Weighted cluster bounds for the mass-imbalanced Hubbard model on a chain with four-rings and four sites per cell at n = 1

Spin-½ electrons move on an infinite one-dimensional lattice with sites A, B, C and D in each cell. Each cell's bonds, with the far end's cell offset in brackets, are of three types:
  α: A–B, A–B(1)
  β: A–C, A–C(1)
  γ: B–D
Coordination numbers are 4 for A, 3 for B, 2 for C, and 1 for D.

  H = Σ_bonds [−t↑ T↑_ij − t↓ T↓_ij] + Σ_sites (U/2) q_i²,

with T↑_ij = c†_i↑ c_j↑ + h.c., T↓_ij = c†_i↓ c_j↓ + h.c. and q_i = n_i − 1. Here t↑ = 1, t↓ = 0.4 and U = 2. There is n = 1 electron per site, with any magnetization, and e is the ground-state energy per site. How well do clusters of 2 to 7 sites bound e from below?

Bounds are rounded outwards (lower ones down, upper ones up), and levels are rounded down unless marked “about”. Unless stated otherwise, gaps and percentages come from the printed numbers.

Single bonds. Sharing each site's terms equally among its bonds writes H as a sum of two-site operators h.
  α, 2 per cell (1 = A, 2 = B): h = −T↑_12 − 0.4 T↓_12 + 0.25 q_1² + (1/3) q_2². With N = 0 to 4 electrons the lowest levels are 7/12, 7/24 − (1/24)√577 ≥ −0.7093, 7/24 − (7/120)√601 ≥ −1.1384, 7/24 − (1/24)√577 ≥ −0.7093 and 7/12.
  β, 2 per cell (1 = A, 2 = C): h = −T↑_12 − 0.4 T↓_12 + 0.25 q_1² + 0.5 q_2². The levels are 0.75, 0.375 − 0.125√65 ≥ −0.6328, −1.0744, 0.375 − 0.125√65 ≥ −0.6328 and 0.75.
  γ, 1 per cell (1 = B, 2 = D): h = −T↑_12 − 0.4 T↓_12 + (1/3) q_1² + q_2². The levels are 4/3, 2/3 − (1/3)√10 ≥ −0.3875, 2/3 − (1/15)√541 ≥ −0.8840, 2/3 − (1/3)√10 ≥ −0.3875 and 4/3.
The minima add, so e ≥ [2 × (−1.1384) + 2 × (−1.0744) − 0.884]/4 = −1.3274.

Upper bounds come from trial states. Uncorrelated sites, filled at random so as to minimize just the on-site terms, have energy 0. A Hartree–Fock state (local spins up to 0.39, hardly any net spin) gives e ≤ −0.4847. Matrix-product states of bond dimension 16, 40 and 100 give e ≤ −0.5239, −0.5329 and −0.5349. A gap is the distance from a lower bound to −0.5349, relative to the energy 0.5349 gained over the uncorrelated sites.

Anderson's clusters. Averaging a ground state over the lattice's symmetries keeps its energy and gives equivalent terms equal means. So if a cluster operator h has the same total coefficient, for each type of term, as one cell of H − μ Σ q_i, then 4e = ⟨h⟩, which is at least the lowest level λ of h over all sectors of particle number and Sᶻ. Each bound has its own best μ, and a cluster's means refer to a mixture of the lowest states of h with the right density. Several clusters (I, II, …) may share h, and then their λ add. In equal sharing, each of them counts once for every symmetric copy that it has per cell. The table gives the lower bound on e when each total is shared equally, and when the shares are optimized. Sites are named by position, so B1 is site B of cell 1.
row | sites | shape | bonds | largest sector | equal weights | optimized | gap | seconds
(a) | A0 B0 C0; A0 B0 D0 | path; path | 1α 1β; 1α 1γ | 9 | −0.9387 | −0.8741 | 63% | 0.2
(b) | A0 B0 D0; A0 A1 C1 | path; path | 1α 1γ; 2β | 9 | −0.9365 | −0.9310 | 74% | 0.1
(c) | A0 B0 C0 D0 | path | 1α 1β 1γ | 36 | −0.8646 | −0.8646 | 62% | <0.1
(d) | A0 A1 B1 C1 D1 | 4-ring, one dangling site | 2α 2β 1γ | 100 | −0.6173 | −0.6173 | 15% | 0.1
(e) | A0 B0 A1 B1 C1 D1 | 4-ring, two dangling sites | 3α 2β 1γ | 400 | −0.6972 | −0.6120 | 14% | 1
(f) | A0 C0 A1 B1 C1 D1 | 4-ring, two dangling sites | 2α 3β 1γ | 400 | −0.6425 | −0.6032 | 13% | 1
(g) | A0 B0 C0 A1 B1 C1 D1 | 4-ring, three dangling sites | 3α 3β 1γ | 1225 | −0.6632 | −0.5933 | 11% | 4
With equal weights (e), (f) and (g) each lose to some smaller cluster. Optimized, (e) with 6 sites beats every equal-weight row.

Number the sites as listed, from 1. Row (a) has bonds α 12, β 13 in I and α 12, γ 23 in II. Its optimized weights, at μ = 0, round to
  h on I = −0.49 T↓_12 − 0.8 T↓_13 − 1.32 T↑_12 − 2 T↑_13 + 1.12 q_1² − 0.12 q_2² + q_3².
  h on II = −0.31 T↓_12 − 0.4 T↓_23 − 0.68 T↑_12 − T↑_23 − 0.12 q_1² + 1.12 q_2² + q_3².
With 0, 1, 2, … electrons the lowest levels are about 2.00, −1.34, −2.490, −2.493, −2.490, −1.34, 2.00 on I; 2.00, −0.17, −1.006, −1.003, −1.006, −0.17, 2.00 on II. The proved minima give e ≥ [−2.4926 − 1.0057]/4 ≥ −0.8746. A separate certificate, not shown, has less rounded coefficients, and its own minima over all particle numbers give −0.8741.

Row (e) has bonds α 12 14 34, β 15 35, γ 46. Its optimized weights, at μ = 0, round to
  h = −0.06 T↓_12 − 0.39 T↓_14 − 0.35 T↓_34 − 0.43 T↓_15 − 0.37 T↓_35 − 0.4 T↓_46 − 0.07 T↑_12 − 0.99 T↑_14 − 0.94 T↑_34 − 1.03 T↑_15 − 0.97 T↑_35 − T↑_46 + 0.62 q_1² + 0.38 q_3² − 0.02 q_2² + 1.02 q_4² + q_5² + q_6².
The levels are about 4.00, 1.08, −0.56, −1.66, −2.18, −2.448, −2.448, −2.448, −2.18, −1.66, −0.56, 1.08, 4.00. The proved minimum gives e ≥ −2.4485/4 ≥ −0.6122. A separate certificate with less rounded coefficients gives −0.6120.

Row (f) has bonds α 14 34, β 12 15 35, γ 46. Its optimized weights, at μ = 0, round to
  h = −0.43 T↓_14 − 0.37 T↓_34 − 0.1 T↓_12 − 0.39 T↓_15 − 0.31 T↓_35 − 0.4 T↓_46 − 1.05 T↑_14 − 0.95 T↑_34 − 0.12 T↑_12 − T↑_15 − 0.88 T↑_35 − T↑_46 + 0.66 q_1² + 0.34 q_3² + q_4² − 0.05 q_2² + 1.05 q_5² + q_6².
The levels are about 4.00, 1.08, −0.54, −1.64, −2.15, −2.411, −2.413, −2.411, −2.15, −1.64, −0.54, 1.08, 4.00. The proved minimum gives e ≥ −2.4126/4 ≥ −0.6032.

Row (g) has bonds α 12 15 45, β 13 16 46, γ 57. In its certificate, at μ = 0, h is the sum over rows of the coefficient times the average of the operators.
operators | equal share | mean at equal shares (uncertified) | optimized coefficient, rounded
T↑_ij on α bonds, total −2:
  T↑_12 | 1/3 | 0.59 | −0.25
  T↑_15 | 1/3 | 0.25 | −1.02
  T↑_45 | 1/3 | 0.33 | −0.73
T↓_ij on α bonds, total −0.8:
  T↓_12 | 1/3 | 0.57 | −0.09
  T↓_15 | 1/3 | 0.23 | −0.41
  T↓_45 | 1/3 | 0.30 | −0.3
T↑_ij on β bonds, total −2:
  T↑_13 | 1/3 | 0.59 | −0.41
  T↑_16 | 1/3 | 0.34 | −1
  T↑_46 | 1/3 | 0.75 | −0.59
T↓_ij on β bonds, total −0.8:
  T↓_13 | 1/3 | 0.57 | −0.16
  T↓_16 | 1/3 | 0.32 | −0.4
  T↓_46 | 1/3 | 0.76 | −0.24
q_i² on A, total 1:
  q_1² | 1/2 | 0.37 | 0.82
  q_4² | 1/2 | 0.30 | 0.18
q_i² on B, total 1:
  q_2² | 1/2 | 0.20 | −0.01
  q_5² | 1/2 | 0.32 | 1.01
q_i² on C, total 1:
  q_3² | 1/2 | 0.20 | 0.12
  q_6² | 1/2 | 0.30 | 0.88
The terms that leave no choice add −T↑_57 − 0.4 T↓_57 + q_7².
The levels are about 4.00, 1.24, −0.34, −1.38, −1.92, −2.25, −2.374, −2.373, −2.374, −2.25, −1.92, −1.38, −0.34, 1.24, 4.00. The proved minimum gives e ≥ −2.3739/4 ≥ −0.5935. A separate certificate with less rounded coefficients gives −0.5933. Equal weights let ⟨T↓_46⟩ exceed ⟨T↓_16⟩ by 0.44, and the optimum brings both to about 0.54.

Reweighting (g) gains 0.0699, or 54% of its gap at equal weights. By the unrounded bounds of separate runs, reweighting only T↑_ij gives 35% of that gain, only q_i² gives 22%, only T↓_ij gives 16% and only q_i gives under 1%. Reweighting all but T↑_ij gives 49%, all but q_i² gives 41%, all but T↓_ij gives 80% and all but q_i gives over 99%.

The gap 0.0584 of (g) splits among the terms of H by the difference of their uncertified means:
term | coefficient per site | mean in the bound | in the best trial state | part of the gap
T↑_ij on α bonds | −0.5 | 0.3565 | 0.3134 | 0.0216
T↓_ij on α bonds | −0.2 | 0.3404 | 0.2891 | 0.0103
T↑_ij on β bonds | −0.5 | 0.5480 | 0.4822 | 0.0329
T↓_ij on β bonds | −0.2 | 0.5444 | 0.4731 | 0.0143
T↑_ij on γ bonds | −0.25 | 0.7074 | 0.7272 | −0.0050
T↓_ij on γ bonds | −0.1 | 0.7065 | 0.7314 | −0.0025
q_i² on A | 0.25 | 0.3449 | 0.3264 | −0.0046
q_i² on B | 0.25 | 0.2981 | 0.2857 | −0.0031
q_i² on C | 0.25 | 0.2818 | 0.2567 | −0.0063
q_i² on D | 0.25 | 0.2092 | 0.2121 | 0.0007
These approximate parts add up to 0.0583.

Result: −0.5933 ≤ e ≤ −0.5349, a gap of 11%. The lower bound comes from the separate certificate for row (g). The best mean-field energy found, −0.4847, is too high by 0.0502 to 0.1086.